BH₃⁷⁺ as a T, lowest π state: a lower bound from the local energy of a combination of Slater functions

An electron moves around these fixed nuclei, with positions (x, y, z) in bohr:
  1: charge 5 at (−0.02, 0, 0)
  2: charge 1 at (2.38, 0, 0)
  3: charge 1 at (−0.02, 2.4, 0)
  4: charge 1 at (−0.02, −2.4, 0)
E is the lowest level that is odd in z. In atomic units, without the constant repulsion between the nuclei, H = −∇²/2 + V, where V is the sum over the nuclei of −(charge)/(distance from the nucleus). The lowest such state is χ = z times a positive function, as it has no nodes beyond those that its symmetry forces. Since ∇²χ = 0, ∇²(χf) = χΔf, where Δf = ∇²f + 2∇χ·∇f/χ.
A variational calculation with many Gaussians gives E ≈ −4.3274 (computed). The task is to prove a lower bound without a basis set.

Terms that are alike share a coefficient, and are written as sums:
  Σ is over all the nuclei
  Σ_A is over nucleus 1
  Σ_C is over nuclei 3 and 4
  Σ_K is over the pair (1, 2), 2.4 apart
  Σ_L is over the pairs (1, 3) and (1, 4), 2.4 apart
  Σ_M is over the pairs (2, 3) and (2, 4), 3.4 apart
  Σ_T is over the triples (1, 2, 3) and (1, 2, 4)
Inside a sum, a, b and d are the electron's distances from the first, second and third nucleus. So |∇a| = 1 and Δa = 4/a, and c = ∇a·∇b is the cosine of the angle between the directions to the two nuclei. Also r² = x² + y² + z².

For a positive function P, which may have cusps but no kink across a surface, the local energy of φ = χP is
  W = Hφ/φ = V − ΔP/(2P).
For any state ψ of this symmetry, integration by parts gives ⟨ψ|H − W|ψ⟩ = ∫|∇ψ − ψ∇φ/φ|²/2 ≥ 0, so E ≥ inf W (Barta's inequality). If P is a linear combination of fixed functions, W ≥ a given bound is one linear constraint on the coefficients for each point, so the best bound comes from linear programs, and needs no integrals. Only a few constraints are active. Adding a multiple of f to P changes W at the rate ((V − W)f − Δf/2)/P. The sum of these rates, weighted by the active constraints' Lagrange multipliers, is the rate at which the best bound starts to change, so it gives the coefficient's sign. The exception is an f that outgrows P far away, as a negative coefficient would then make P negative. Limits are for ε → 0⁺. Where W diverges, the constraint is that its leading coefficient is not negative, and the rates are those of that coefficient. The rates use the printed coefficients. Multipliers and optimized values are only computed. The multipliers add up to 1, apart from those where W diverges, and negligible ones are left out. “Proved” means that P > 0 and W ≥ the bound were verified for all configurations by interval arithmetic on boxes, with 1/r as a coordinate far away, and with each pole bounded through its coefficient. Proved bounds are rounded down, and the gaps and their percentages come from the bounds and E as printed.

Far away, W tends to −k²/2 if P falls off as exp(−kr), so the bound can only approach E if k ≤ √(−2E) ≈ 2.94. Start with equal orbitals on all the nuclei, P = Σ(exp(−2.6a)). At a nucleus, W has a pole with coefficient 5.2/P minus the charge. For one nucleus of each kind:
  nucleus 1: P ≈ 1.006, coefficient 0.169
  nucleus 2: P ≈ 1.002, coefficient 4.190
  nucleus 3: P ≈ 1.002, coefficient 4.190
No pole is negative, and E ≥ −5.12 is proved, which leaves a gap of 0.79 to the computed E. W is lowest at (1, 0, 0), 1.0 from nucleus 1, which is constraint (1).

Each new term comes from a scan of simple ones, with exponents and constants sized from the variational calculation. Every candidate in turn is added, with all the coefficients roughly optimized, and is set aside if that fails or makes them very large. One of the rest is picked by how close its bound comes to the computed E, with a penalty for a long formula. The other candidates shown are sampled afterwards, favouring those that gain, but leaving out any that beat it or nearly tie. Pairs of the candidates shown are tried too, though some may be skipped. A pair is kept only if it looks clearly better than those tried that include the term picked and have no tiny coefficient. The search also tries dropping a term that it added earlier. These tries are reported only when they are adopted.

Round 1. About 120 candidates are tried for a term βf, including these:
  f = Σ_M(b exp(−2.6a)), Δf = Σ_M((4/b − 10.4b/a + 6.76b − 5.2c) exp(−2.6a)). It outgrows P far away, so β ≥ 0.
  f = Σ_M(exp(−1.3a − 1.3b)), Δf = Σ_M((−5.2/a − 5.2/b + 3.38(1 + c)) exp(−1.3a − 1.3b)).
  f = Σ_C(a exp(−2.6a)), Δf = Σ_C((4/a − 15.6 + 6.76a) exp(−2.6a)). It outgrows P far away, so β ≥ 0.
  f = exp(−4√(2 + r²)), Δf = (16r²/(2 + r²) + 4r²/((2 + r²)√(2 + r²)) − 20/√(2 + r²)) exp(−4√(2 + r²)).
  f = Σ_K(exp(−2.08a − 0.52b)), Δf = Σ_K((−8.32/a − 2.08/b + 0.2704(17 + 8c)) exp(−2.08a − 0.52b)).
  f = Σ_M(ab exp(−1.3a − 1.3b)), Δf = Σ_M((4a/b + 4b/a − 2.6a(3 + c) − 2.6b(3 + c) + 2c + 3.38ab(1 + c)) exp(−1.3a − 1.3b)). It outgrows P far away, so β ≥ 0.
With all the coefficients optimized again:
  f | rate at (1) | best β | bound
  Σ_M(b exp(−2.6a)) | −2.3 | no gain (meaning under about 1% of what is left to gain)
  Σ_M(exp(−1.3a − 1.3b)) | 0.064 | 0.68 | −5.10
  Σ_C(a exp(−2.6a)) | −0.12 | no gain
  exp(−4√(2 + r²)) | 0.014 | 9.7 | −4.99
  Σ_K(exp(−2.08a − 0.52b)) | 1.4 | 0.70 | −4.92
  Σ_M(ab exp(−1.3a − 1.3b)) | 0.085 | no gain
Keep Σ_K(exp(−2.08a − 0.52b)), so that P = Σ(exp(−2.6a)) + β Σ_K(exp(−2.08a − 0.52b)).
With β = 0.7, E ≥ −4.92 is proved, which leaves a gap of 0.59.
At the optimum, the active constraints are:
  (1) (0, 1, 0), 1.0 from nucleus 1: multiplier 1
  (2) (ε − 0.02, 0, 0), on nucleus 1: the coefficient of 1/ε in W, multiplier 0.45

Round 2. About 120 candidates are tried for a term γf, including these:
  f = Σ_M((a + b) exp(−1.3a − 1.3b)), Δf = Σ_M((4/a − 5.2(a + b)/a + 4/b − 5.2(a + b)/b − 5.2(1 + c) + 3.38(1 + c)(a + b)) exp(−1.3a − 1.3b)). It outgrows P far away, so γ ≥ 0.
  f = Σ_L(exp(−2.6a)/(1 + b)), Δf = Σ_L((−10.4/(a(1 + b)) + 6.76/(1 + b) − 4/(b(1 + b)²) + 5.2c/(1 + b)² + 2/(1 + b)³) exp(−2.6a)).
  f = Σ_A(a exp(−4a)), Δf = Σ_A((4/a − 24 + 16a) exp(−4a)).
  f = Σ_M(b exp(−2.6a)). It outgrows P far away, so γ ≥ 0.
  f = Σ_M(ab exp(−2a − 2b)), Δf = Σ_M((4a/b + 4b/a − 12a − 12b + 2c + 8ab − 4ac − 4bc + 8abc) exp(−2a − 2b)).
With all the coefficients optimized again:
  f | rates at (1), (2) | weighted sum | best γ | bound
  Σ_M((a + b) exp(−1.3a − 1.3b)) | 0.0042, −0.078 | −0.031 | no gain
  Σ_L(exp(−2.6a)/(1 + b)) | 0.43, 0.097 | 0.47 | 4.3 | −4.46
  Σ_A(a exp(−4a)) | 0.076, −1.7 | −0.69 | −0.16 | −4.88
  Σ_M(b exp(−2.6a)) | −0.15, −0.039 | −0.17 | no gain
  Σ_M(ab exp(−2a − 2b)) | 0.0052, −0.0032 | 0.0038 | no gain
Keep Σ_L(exp(−2.6a)/(1 + b)), so that P = Σ(exp(−2.6a)) + β Σ_K(exp(−2.08a − 0.52b)) + γ Σ_L(exp(−2.6a)/(1 + b)).
With γ = 4 and β = 1.8, E ≥ −4.458 is proved, which leaves a gap of 0.13.
At the optimum, the active constraints are:
  (1) (−0.7, 0, 0.9), 1.1 from nucleus 1: multiplier 0.86
  (2) (0.8, 1, 0.9), 1.6 from nucleus 1: multiplier 0.14

Round 3. So far k = 2.6. Try other values in P = Σ(exp(−ka)) + β Σ_K(exp(−0.8ka − 0.2kb)) + γ Σ_L(exp(−ka)/(1 + b)), optimizing the coefficients for each:
  k = 2.1: −12.117
  k = 2.3: −7.883
  k = 2.5: set aside (meaning that the optimization failed, or made a coefficient far larger)
  k = 2.6: −4.456
  k = 2.7: −4.597
  k = 2.9: −4.935
So k stays at 2.6.

Round 4. About 120 candidates are tried for a term δf, including these:
  f = Σ_T(abd exp(−0.87a − 0.87b − 0.87d)).
  f = Σ_M(exp(−2.6a)/(3 + b)), Δf = Σ_M((−10.4/(a(3 + b)) + 6.76/(3 + b) − 4/(b(3 + b)²) + 5.2c/(3 + b)² + 2/(3 + b)³) exp(−2.6a)).
  f = Σ_C(a² exp(−2.6a)), Δf = Σ_C((10 − 20.8a + 6.76a²) exp(−2.6a)). It outgrows P far away, so δ ≥ 0.
  f = Σ_A(exp(−4a)), Δf = Σ_A((16 − 16/a) exp(−4a)).
  f = Σ_L((a + b) exp(−1.3a − 1.3b)), Δf = Σ_L((4/a − 5.2(a + b)/a + 4/b − 5.2(a + b)/b − 5.2(1 + c) + 3.38(1 + c)(a + b)) exp(−1.3a − 1.3b)). It outgrows P far away, so δ ≥ 0.
  f = exp(−2.6√(0.5 + r²)), Δf = (6.76r²/(0.5 + r²) + 2.6r²/((0.5 + r²)√(0.5 + r²)) − 13/√(0.5 + r²)) exp(−2.6√(0.5 + r²)).
  f = Σ_K((a + b)² exp(−1.3a − 1.3b)), Δf = Σ_K((8(a + b)/a − 5.2(a + b)²/a + 8(a + b)/b − 5.2(a + b)²/b + 4(1 + c) − 10.4(1 + c)(a + b) + 3.38(1 + c)(a + b)²) exp(−1.3a − 1.3b)). It outgrows P far away, so δ ≥ 0.
With all the coefficients optimized again:
  f | rates at (1), (2) | weighted sum | best δ | bound
  Σ_T(abd exp(−0.87a − 0.87b − 0.87d)) | −0.043, 0.96 | 0.097 | no gain
  Σ_M(exp(−2.6a)/(3 + b)) | −0.0012, −0.012 | −0.0027 | −1.9 | −4.452
  Σ_C(a² exp(−2.6a)) | −0.084, 0.22 | −0.041 | no gain
  Σ_A(exp(−4a)) | −0.10, −0.060 | −0.094 | −0.11 | −4.448
  Σ_L((a + b) exp(−1.3a − 1.3b)) | 0.040, 0.60 | 0.12 | 0.058 | −4.453
  exp(−2.6√(0.5 + r²)) | 0.099, 0.042 | 0.091 | 0.92 | −4.425
  Σ_K((a + b)² exp(−1.3a − 1.3b)) | −0.035, 1.5 | 0.18 | 0.033 | −4.453
Keep exp(−2.6√(0.5 + r²)), so that P = Σ(exp(−2.6a)) + β Σ_K(exp(−2.08a − 0.52b)) + γ Σ_L(exp(−2.6a)/(1 + b)) + δ exp(−2.6√(0.5 + r²)).
With δ = 0.9, γ = 11 and β = 3, E ≥ −4.428 is proved, which leaves a gap of 0.10.
At the optimum, the active constraints are:
  (1) (−0.2, 0, 1.3), 1.3 from nucleus 1: multiplier 0.84
  (2) (0.9, 1.1, 1), 1.7 from nucleus 1: multiplier 0.13
  (3) (−0.1, 0, 0), 0.080 from nucleus 1: multiplier 0.03

Round 5. About 120 candidates are tried for a term ηf, including these:
  f = Σ_L((a + b) exp(−1.3a − 1.3b)). It outgrows P far away, so η ≥ 0.
  f = Σ_L(ab exp(−2a − 2b)), Δf = Σ_L((4a/b + 4b/a − 12a − 12b + 2c + 8ab − 4ac − 4bc + 8abc) exp(−2a − 2b)).
  f = Σ_M(exp(−2.6b)/(3 + a)), Δf = Σ_M((−10.4/(b(3 + a)) + 6.76/(3 + a) − 4/(a(3 + a)²) + 5.2c/(3 + a)² + 2/(3 + a)³) exp(−2.6b)).
  f = x² exp(−4√(0.5 + r²)), Δf = (2 + 16r²x²/(0.5 + r²) + 4r²x²/((0.5 + r²)√(0.5 + r²)) − 36x²/√(0.5 + r²)) exp(−4√(0.5 + r²)).
  f = Σ_K((a − b) exp(−2.6a)), Δf = Σ_K((4/a − 4/b − 15.6 + 10.4b/a + 6.76a − 6.76b + 5.2c) exp(−2.6a)).
  f = Σ_K(exp(−2.6a)/(1 + b)), Δf = Σ_K((−10.4/(a(1 + b)) + 6.76/(1 + b) − 4/(b(1 + b)²) + 5.2c/(1 + b)² + 2/(1 + b)³) exp(−2.6a)).
  f = y² exp(−4√(2 + r²)), Δf = (2 + 16r²y²/(2 + r²) + 4r²y²/((2 + r²)√(2 + r²)) − 36y²/√(2 + r²)) exp(−4√(2 + r²)).
With all the coefficients optimized again:
  f | rates at (1), (2), (3) | weighted sum | best η | bound
  Σ_L((a + b) exp(−1.3a − 1.3b)) | 0.052, 0.39, −1.1 | 0.061 | 0.039 | −4.423
  Σ_L(ab exp(−2a − 2b)) | −0.000722, 0.0259, −0.116 | −0.00072 | no gain
  Σ_M(exp(−2.6b)/(3 + a)) | −0.0019, 0.00054, −0.0062 | −0.0017 | −1.4 | −4.423
  x² exp(−4√(0.5 + r²)) | −0.0072, 0.0032, −0.011 | −0.0060 | no gain
  Σ_K((a − b) exp(−2.6a)) | 0.011, 0.16, −3.5 | −0.075 | −4.5 | −4.393
  Σ_K(exp(−2.6a)/(1 + b)) | −0.0043, −0.0029, 0.057 | −0.0023 | −1.4 | −4.423
  y² exp(−4√(2 + r²)) | −0.0015, 0.0028, −0.00050 | −0.00091 | −6.9 | −4.422
Keep Σ_K((a − b) exp(−2.6a)), so that P = Σ(exp(−2.6a)) + β Σ_K(exp(−2.08a − 0.52b)) + γ Σ_L(exp(−2.6a)/(1 + b)) + δ exp(−2.6√(0.5 + r²)) + η Σ_K((a − b) exp(−2.6a)).
With η = −5, δ = 7, γ = 55 and β = 46, E ≥ −4.394 is proved, which leaves a gap of 0.067.

In all, P = Σ(exp(−2.6a)) + 46 Σ_K(exp(−2.08a − 0.52b)) + 55 Σ_L(exp(−2.6a)/(1 + b)) + 7 exp(−2.6√(0.5 + r²)) − 5 Σ_K((a − b) exp(−2.6a))
gives E ≥ −4.394. The gap is 1.5% of the binding energy, −E.